CO₃²⁹⁺ as a regular tetrahedron: a lower bound from the local energy, built term by term

An electron moves around these fixed nuclei, with positions (x, y, z) in bohr:
  1: charge 6 at (0.082, 0, 0.057)
  2: charge 8 at (0.012, 0.07, −0.041)
  3: charge 8 at (0.012, −0.07, −0.041)
  4: charge 8 at (−0.058, 0, 0.057)
E is the ground-state energy. In atomic units, without the constant repulsion between the nuclei, H = −∇²/2 + V, where V is the sum over the nuclei of −(charge)/(distance from the nucleus). Write Δ for ∇².
A variational calculation with many Gaussians gives E ≈ −201.7 (computed). The task is to prove a lower bound without a basis set.

Terms that are alike share a coefficient, and are written as sums:
  Σ is over all the nuclei
  Σ_A is over nucleus 1
  Σ_B is over nuclei 2, 3 and 4
  Σ_K is over the pairs (1, 2), (1, 3) and (1, 4), 0.14 apart
  Σ_L is over the pairs (2, 3), (2, 4) and (3, 4), 0.14 apart
  Σ_T is over the triples (1, 2, 3), (1, 2, 4) and (1, 3, 4)
  Σ_U is over the triple (2, 3, 4)
Inside a sum, a, b and d are the electron's distances from the first, second and third nucleus. So |∇a| = 1 and Δa = 2/a, and c = ∇a·∇b is the cosine of the angle between the directions to the two nuclei. Also r² = x² + y² + z².

The local energy of φ = exp(−S) is
  W = Hφ/φ = V + ΔS/2 − |∇S|²/2.
For any state ψ, integration by parts gives ⟨ψ|H − W|ψ⟩ = ∫|∇ψ − ψ∇φ/φ|²/2 ≥ 0, so E ≥ inf W (Barta's inequality). Here S must be finite inside the region. It may have cusps, but no kink across a surface, which would add a delta function to W. W is concave in the coefficients of S, so optimizing them is a convex problem with one constraint for each configuration, and only a few constraints are active. Adding a multiple of f to S changes W at the rate Δf/2 − ∇S·∇f. It can raise the best bound by at most its coefficient times the sum of these rates, weighted by the active constraints' Lagrange multipliers. Limits are for ε → 0⁺. Where W diverges, the constraint is that its leading coefficient is not negative, and the rates are those of that coefficient. The rates use the printed coefficients. Multipliers and optimized values are only computed. The multipliers add up to 1, apart from those where W diverges, and negligible ones are left out. “Proved” means that W ≥ the bound was verified for all configurations by interval arithmetic on boxes, with 1/r as a coordinate far away, and with each pole bounded through its coefficient. Proved bounds are rounded down, and the gaps and their percentages come from the bounds and E as printed.

Start with S = α Σ_A(a) + β Σ_B(a), a product of orbitals on all the nuclei. W's poles at the nuclei must not be negative, so α ≥ 6 and β ≥ 8. But far away all the ∇a are parallel, so |∇S|² tends to at least 900, and the best bound is only −450. S needs each cusp only near its own nucleus.

Each new term comes from a scan of simple ones, with additive constants sized from the variational calculation. Every candidate in turn is added, with all the coefficients roughly optimized, and one is picked by how close its bound comes to the computed E, with a penalty for a long formula. The other candidates shown are sampled afterwards, favouring those that gain, but leaving out any that beat it or nearly tie. Pairs of the candidates shown are tried too, though some may be skipped. A pair is kept only if it looks clearly better than those tried that include the term picked and have no tiny coefficient. The search also tries dropping a term that it added earlier, or changing any additive constant in it. These tries are reported only when they are adopted.

Round 1. About 140 candidates are tried for a term γf, including these:
  f = ln(0.7 Σ_A(exp(−8a)) + Σ_B(exp(−8a))).
  f = Σ_K((a − b)⁴), Δf = Σ_K(8(a − b)³/a − 8(a − b)³/b + 24(1 − c)(a − b)²).
  f = Σ_L(1/(0.03 + ab)), Δf = Σ_L(−2a/(b(0.03 + ab)²) − 2b/(a(0.03 + ab)²) − 2c/(0.03 + ab)² + 2a²/(0.03 + ab)³ + 2b²/(0.03 + ab)³ + 4abc/(0.03 + ab)³).
  f = Σ_L(1/(a + b)), Δf = Σ_L(−2/(a(a + b)²) − 2/(b(a + b)²) + 4(1 + c)/(a + b)³).
  f = Σ_L(ln(0.01 + ab)), Δf = Σ_L(2a/(b(0.01 + ab)) + 2b/(a(0.01 + ab)) + 2c/(0.01 + ab) − a²/(0.01 + ab)² − b²/(0.01 + ab)² − 2abc/(0.01 + ab)²).
  f = Σ_L((a − b)⁴), Δf = Σ_L(8(a − b)³/a − 8(a − b)³/b + 24(1 − c)(a − b)²).
With all the coefficients optimized again:
  f | best γ | bound
  ln(0.7 Σ_A(exp(−8a)) + Σ_B(exp(−8a))) | −1.8 | −207
  Σ_K((a − b)⁴) | −210 | −277
  Σ_L(1/(0.03 + ab)) | −0.033 | −251
  Σ_L(1/(a + b)) | −0.011 | −368
  Σ_L(ln(0.01 + ab)) | 0.44 | −252
  Σ_L((a − b)⁴) | −220 | −273
Keep ln(0.7 Σ_A(exp(−8a)) + Σ_B(exp(−8a))), so that S = α Σ_A(a) + β Σ_B(a) + γ ln(0.7 Σ_A(exp(−8a)) + Σ_B(exp(−8a))).
With γ = −1.8, β = 0.8 and α = 0.53, E ≥ −207 is proved, which leaves a gap of 5.3 to the computed E.
At the optimum, the active constraints are:
  (1) (0.012, 0.067, 0.056), 0.097 from nuclei 1, 2 and 4: multiplier 0.57
  (2) (−0.09, 0, 0.08), 0.039 from nucleus 4: multiplier 0.28
  (3) (−0.061, 0, −0.043), 0.10 from nuclei 2, 3 and 4: multiplier 0.15

Round 2. About 110 candidates are tried for a term δf, including these:
  f = Σ_L(ln(0.003 + ab)), Δf = Σ_L(2a/(b(0.003 + ab)) + 2b/(a(0.003 + ab)) + 2c/(0.003 + ab) − a²/(0.003 + ab)² − b²/(0.003 + ab)² − 2abc/(0.003 + ab)²).
  f = ln(Σ(1/(0.2 + a))), for which, with m for the sum, ∇m = Σ((−1/(0.2 + a)²)∇a), Δm = Σ(2/(0.2 + a)³ − 2/(a(0.2 + a)²)) and Δf = Δm/m − |∇m|²/m².
  f = Σ_L(ab/(a + b)), Δf = Σ_L(2a/(b(a + b)) + 2b/(a(a + b)) + 2c/(a + b) − 2a(2 + c)/(a + b)² − 2b(2 + c)/(a + b)² + 4ab(1 + c)/(a + b)³).
  f = Σ_T(ln(a² + b² + d²)).
  f = Σ_K(1/(a² + b²)), Δf = Σ_K(−12/(a² + b²)² + 8a²/(a² + b²)³ + 8b²/(a² + b²)³ + 16abc/(a² + b²)³).
  f = Σ_U(ln(a² + b² + d²)).
With all the coefficients optimized again:
  f | rates at (1), (2), (3) | weighted sum | best δ | bound
  Σ_L(ln(0.003 + ab)) | −88, −140, −29 | −94 | −0.0072 | −206.2
  ln(Σ(1/(0.2 + a))) | 0.39, 8.5, 2.8 | 3.0 | 0.84 | −204.3
  Σ_L(ab/(a + b)) | −1.5, 2.5, −2.4 | −0.52 | −0.30 | −206.8
  Σ_T(ln(a² + b² + d²)) | 100, −320, −81 | −45 | −0.0025 | −206.8
  Σ_K(1/(a² + b²)) | 4100, 12000, 9800 | 7200 | 0.000033 | −206.7
  Σ_U(ln(a² + b² + d²)) | −18, −100, 90 | −25 | −0.011 | −206.7
Keep ln(Σ(1/(0.2 + a))), so that S = α Σ_A(a) + β Σ_B(a) + γ ln(0.7 Σ_A(exp(−8a)) + Σ_B(exp(−8a))) + δ ln(Σ(1/(0.2 + a))).
With δ = 0.84, γ = −2.02, β = 1.07 and α = 0.85, E ≥ −204.5 is proved, which leaves a gap of 2.8.
At the optimum, the active constraints are:
  (1) (0.019, 0.067, 0.061), 0.092 from nucleus 1: multiplier 0.35
  (2) (−0.087, 0, 0.08), 0.037 from nucleus 4: multiplier 0.29
  (3) (−0.07, 0, −0.05), 0.11 from nuclei 2, 3 and 4: multiplier 0.17
  (4) (0.02, 0, 0.02), 0.072 from nucleus 1: multiplier 0.15
  (5) (−0.1/ε, 0.8/ε, −0.5/ε), far away: multiplier 0.04

Round 3. About 100 candidates are tried for a term ηf, including these:
  f = ln(Σ(1/(0.02 + a²))), for which, with m for the sum, ∇m = Σ((−2a/(0.02 + a²)²)∇a), Δm = Σ(8a²/(0.02 + a²)³ − 6/(0.02 + a²)²) and Δf = Δm/m − |∇m|²/m².
  f = Σ_L(1/(a² + b²)), Δf = Σ_L(−12/(a² + b²)² + 8a²/(a² + b²)³ + 8b²/(a² + b²)³ + 16abc/(a² + b²)³).
  f = Σ_K(ln(a + b)), Δf = Σ_K(2/(a(a + b)) + 2/(b(a + b)) − 2(1 + c)/(a + b)²).
  f = Σ_B(ln(0.03 + a²)), Δf = Σ_B(6/(0.03 + a²) − 4a²/(0.03 + a²)²).
  f = Σ_T(abd/(a + b + d)³).
  f = Σ_L(ln(a + b)), Δf = Σ_L(2/(a(a + b)) + 2/(b(a + b)) − 2(1 + c)/(a + b)²).
  f = √(0.03 + r²), Δf = 3/√(0.03 + r²) − r²/((0.03 + r²)√(0.03 + r²)).
With all the coefficients optimized again:
  f | rates at (1), (2), (3), (4), (5) | weighted sum | best η | bound
  ln(Σ(1/(0.02 + a²))) | −8.5, 6.3, 7.4, −69, 0 | −10 | −0.020 | −204.17
  Σ_L(1/(a² + b²)) | 10000, 15000, 12000, −24000, 0 | 6300 | 0.000019 | −204.28
  Σ_K(ln(a + b)) | 5.58, −160, −120, 424, 0 | −1.2 | no gain (meaning under about 1% of what is left to gain)
  Σ_B(ln(0.03 + a²)) | 15, −48, 47, 180, 0 | 26 | 0.029 | −203.82
  Σ_T(abd/(a + b + d)³) | −5.8, 1.2, −2.5, −19, 0 | −5.0 | −0.024 | −204.24
  Σ_L(ln(a + b)) | −69, −140, −48, 240, 0 | −37 | −0.014 | −204.06
  √(0.03 + r²) | 1.6, −2.9, 1.7, 8.0, −20 | 0.41 | 2.4 | −203.93
Keep Σ_B(ln(0.03 + a²)), so that S = α Σ_A(a) + β Σ_B(a) + γ ln(0.7 Σ_A(exp(−8a)) + Σ_B(exp(−8a))) + δ ln(Σ(1/(0.2 + a))) + η Σ_B(ln(0.03 + a²)).
With η = 0.03, δ = 0.96, γ = −2.09, β = 0.87 and α = 0.86, E ≥ −203.9 is proved, which leaves a gap of 2.2.
At the optimum, the active constraints are:
  (1) (0.02, 0.08, 0.07), 0.10 from nucleus 1: multiplier 0.48
  (2) (−0.1, 0, −0.07), 0.13 from nucleus 4: multiplier 0.27
  (3) (0.02, 0, 0.01), 0.078 from nucleus 1: multiplier 0.16
  (4) (−0.069, 0, 0.066), 0.014 from nucleus 4: multiplier 0.08
  (5) (−0.1/ε, 0.8/ε, −0.5/ε), far away: multiplier 0.01

Round 4. About 100 candidates are tried for a term ζf, including these:
  f = Σ_K(ab/(0.03 + a + b)), Δf = Σ_K(2a/(b(0.03 + a + b)) + 2b/(a(0.03 + a + b)) + 2c/(0.03 + a + b) − 2a(2 + c)/(0.03 + a + b)² − 2b(2 + c)/(0.03 + a + b)² + 4ab(1 + c)/(0.03 + a + b)³).
  f = Σ_L((a − b)⁴).
  f = Σ_U(1/(a + b + d)).
  f = Σ_A(ln(0.03 + a)), Δf = Σ_A(2/(a(0.03 + a)) − 1/(0.03 + a)²).
  f = Σ_U(abd/(a + b + d)²).
With all the coefficients optimized again:
  f | rates at (1), (2), (3), (4), (5) | weighted sum | best ζ | bound
  Σ_K(ab/(0.03 + a + b)) | −3.3, −11, 8.5, 29, −30 | −1.2 | −0.047 | −203.79
  Σ_L((a − b)⁴) | 0.020, 0.000027, 0.00049, −1.2, 0 | −0.086 | −11 | −203.08
  Σ_U(1/(a + b + d)) | 140, 170, −360, −160, 0 | 43 | 0.0035 | −203.74
  Σ_A(ln(0.03 + a)) | −13, −49, 98, −49, 0 | −7.7 | no gain
  Σ_U(abd/(a + b + d)²) | −0.57, −0.94, −0.42, 10, −2.2 | 0.18 | 0.41 | −203.74
Keep Σ_L((a − b)⁴), so that S = α Σ_A(a) + β Σ_B(a) + γ ln(0.7 Σ_A(exp(−8a)) + Σ_B(exp(−8a))) + δ ln(Σ(1/(0.2 + a))) + η Σ_B(ln(0.03 + a²)) + ζ Σ_L((a − b)⁴).
With ζ = −11, η = 0.05, δ = 0.99, γ = −2.061, β = 0.82 and α = 0.934, E ≥ −203.13 is proved, which leaves a gap of 1.4.
At the optimum, the active constraints are:
  (1) (0.024, 0.076, 0.07), 0.096 from nucleus 1: multiplier 0.32
  (2) (−0.12, 0, −0.08), 0.15 from nuclei 2, 3 and 4: multiplier 0.3
  (3) (−0.081, 0, 0.04), 0.029 from nucleus 4: multiplier 0.19
  (4) (0.02, 0, 0.01), 0.078 from nucleus 1: multiplier 0.16
  (5) (0.093, 0, 0.065), 0.014 from nucleus 1: multiplier 0.03

Round 5. About 90 candidates are tried for a term κf, including these:
  f = Σ_K((a − b)⁴).
  f = Σ_L(1/(a + b)).
  f = Σ_K(ln(0.01 + ab)), Δf = Σ_K(2a/(b(0.01 + ab)) + 2b/(a(0.01 + ab)) + 2c/(0.01 + ab) − a²/(0.01 + ab)² − b²/(0.01 + ab)² − 2abc/(0.01 + ab)²).
  f = Σ_K(ab/(0.1 + a + b)), Δf = Σ_K(2a/(b(0.1 + a + b)) + 2b/(a(0.1 + a + b)) + 2c/(0.1 + a + b) − 2a(2 + c)/(0.1 + a + b)² − 2b(2 + c)/(0.1 + a + b)² + 4ab(1 + c)/(0.1 + a + b)³).
  f = Σ_U(abd/(a + b + d)²).
  f = Σ_L(ln(a² + b²)), Δf = Σ_L(12/(a² + b²) − 4a²/(a² + b²)² − 4b²/(a² + b²)² − 8abc/(a² + b²)²).
  f = Σ_T(ln(a² + b² + d²)).
With all the coefficients optimized again:
  f | rates at (1), (2), (3), (4), (5) | weighted sum | best κ | bound
  Σ_K((a − b)⁴) | 0.0080, 0.0013, −0.27, 0.0057, −1.9 | −0.10 | −9.2 | −202.62
  Σ_L(1/(a + b)) | 640, 770, −440, −1200, 770 | 180 | 0.00071 | −203.01
  Σ_K(ln(0.01 + ab)) | −37, −260, 130, 270, 2100 | 41 | 0.0079 | −202.99
  Σ_K(ab/(0.1 + a + b)) | −1.2, −13, 6.9, 9.3, 91 | 1.2 | 0.086 | −203.04
  Σ_U(abd/(a + b + d)²) | −0.547, −1.06, 2.87, −0.413, −1.04 | −0.045 | no gain
  Σ_L(ln(a² + b²)) | −180, −340, 41, 800, −330 | −34 | no gain
  Σ_T(ln(a² + b² + d²)) | −79.1, −330, −141, 1170, −184 | 31 | no gain
Keep Σ_K((a − b)⁴), so that S = α Σ_A(a) + β Σ_B(a) + γ ln(0.7 Σ_A(exp(−8a)) + Σ_B(exp(−8a))) + δ ln(Σ(1/(0.2 + a))) + η Σ_B(ln(0.03 + a²)) + ζ Σ_L((a − b)⁴) + κ Σ_K((a − b)⁴).
With κ = −9, ζ = −12, η = 0.04, δ = 1.03, γ = −2.01, β = 1.002 and α = 1.04, E ≥ −202.67 is proved, which leaves a gap of 0.97.
At the optimum, the active constraints are:
  (1) (0.029, 0.066, 0.067), 0.085 from nucleus 1: multiplier 0.5
  (2) (−0.1, 0, −0.07), 0.13 from nucleus 4: multiplier 0.29
  (3) (−0.038, 0, 0.069), 0.023 from nucleus 4: multiplier 0.1
  (4) (−0.072, 0, 0.034), 0.027 from nucleus 4: multiplier 0.1
  (5) (−0.9/ε, 0.1/ε, 0.5/ε), far away: multiplier 0.01

Round 6. About 80 candidates are tried for a term νf, including these:
  f = Σ_L(ln(a² + b²)).
  f = √(3/1000 + r²), Δf = 3/√(3/1000 + r²) − r²/((3/1000 + r²)√(3/1000 + r²)).
  f = ln(Σ(a)), for which, with m for the sum, ∇m = Σ((1)∇a), Δm = Σ(2/a) and Δf = Δm/m − |∇m|²/m².
  f = Σ_L(ln(a + b)).
  f = Σ_A(a²/(0.1 + a)), Δf = Σ_A(6/(0.1 + a) − 6a/(0.1 + a)² + 2a²/(0.1 + a)³).
With all the coefficients optimized again:
  f | rates at (1), (2), (3), (4), (5) | weighted sum | best ν | bound
  Σ_L(ln(a² + b²)) | −140, −270, 140, 250, 0 | −110 | −0.0034 | −202.36
  √(3/1000 + r²) | −0.54, −5.3, 5.7, 4.8, −20 | −0.96 | −0.14 | −202.51
  ln(Σ(a)) | −13, −52, 92, 45, 0 | −7.9 | −0.024 | −202.48
  Σ_L(ln(a + b)) | −89, −160, 350, 320, 0 | −24 | −0.011 | −202.44
  Σ_A(a²/(0.1 + a)) | 5.6, −8.9, 7.6, −3.3, −20 | 0.45 | 0.13 | −202.59
Keep Σ_L(ln(a² + b²)), so that S = α Σ_A(a) + β Σ_B(a) + γ ln(0.7 Σ_A(exp(−8a)) + Σ_B(exp(−8a))) + δ ln(Σ(1/(0.2 + a))) + η Σ_B(ln(0.03 + a²)) + ζ Σ_L((a − b)⁴) + κ Σ_K((a − b)⁴) + ν Σ_L(ln(a² + b²)).
With ν = −0.0034, κ = −10, ζ = −12, η = 0.04, δ = 0.98, γ = −1.968, β = 1.103 and α = 1.065, E ≥ −202.38 is proved, which leaves a gap of 0.68.
At the optimum, the active constraints are:
  (1) (0.05, 0.07, 0.09), 0.084 from nucleus 1: multiplier 0.46
  (2) (−0.042, 0.018, 0.081), 0.034 from nucleus 4: multiplier 0.16
  (3) (−0.079, 0, 0.029), 0.035 from nucleus 4: multiplier 0.15
  (4) (−0.01, 0, −0.01), 0.080 from nuclei 2 and 3: multiplier 0.12
  (5) (−0.14, 0, −0.1), 0.18 from nuclei 2, 3 and 4: multiplier 0.09
  (6) (−0.9/ε, 0.1/ε, 0.5/ε), far away: multiplier 0.02

Round 7. About 70 candidates are tried for a term τf, including these:
  f = Σ_A(√(0.003 + a²)), Δf = Σ_A(3/√(0.003 + a²) − a²/((0.003 + a²)√(0.003 + a²))).
  f = Σ_A(ln(0.03 + a)).
  f = Σ_A(ln(0.03 + a²)), Δf = Σ_A(6/(0.03 + a²) − 4a²/(0.03 + a²)²).
  f = Σ_A(ln(0.01 + a²)), Δf = Σ_A(6/(0.01 + a²) − 4a²/(0.01 + a²)²).
With all the coefficients optimized again:
  f | rates at (1), (2), (3), (4), (5), (6) | weighted sum | best τ | bound
  Σ_A(√(0.003 + a²)) | 3.4, 3.6, −5.3, 6.2, −12, −20 | 0.61 | 0.14 | −202.28
  Σ_A(ln(0.03 + a)) | −19, 1.0, −44, 18, −48, 0 | −17 | −0.0057 | −202.29
  Σ_A(ln(0.03 + a²)) | 27, 25, −33, 41, −71, 0 | 10 | 0.012 | −202.26
  Σ_A(ln(0.01 + a²)) | 33, 23, −65, 55, −92, 0 | 7.4 | 0.0048 | −202.34
Keep Σ_A(ln(0.03 + a²)), so that S = α Σ_A(a) + β Σ_B(a) + γ ln(0.7 Σ_A(exp(−8a)) + Σ_B(exp(−8a))) + δ ln(Σ(1/(0.2 + a))) + η Σ_B(ln(0.03 + a²)) + ζ Σ_L((a − b)⁴) + κ Σ_K((a − b)⁴) + ν Σ_L(ln(a² + b²)) + τ Σ_A(ln(0.03 + a²)).
With τ = 0.012, ν = −0.004, κ = −10, ζ = −12.2, η = 0.04, δ = 0.98, γ = −1.96, β = 1.135 and α = 0.998, E ≥ −202.28 is proved, which leaves a gap of 0.58.

In all, S = 0.998 Σ_A(a) + 1.135 Σ_B(a) − 1.96 ln(0.7 Σ_A(exp(−8a)) + Σ_B(exp(−8a))) + 0.98 ln(Σ(1/(0.2 + a))) + 0.04 Σ_B(ln(0.03 + a²)) − 12.2 Σ_L((a − b)⁴) − 10 Σ_K((a − b)⁴) − 0.004 Σ_L(ln(a² + b²)) + 0.012 Σ_A(ln(0.03 + a²))
gives E ≥ −202.28. The gap is 0.29% of the binding energy, −E.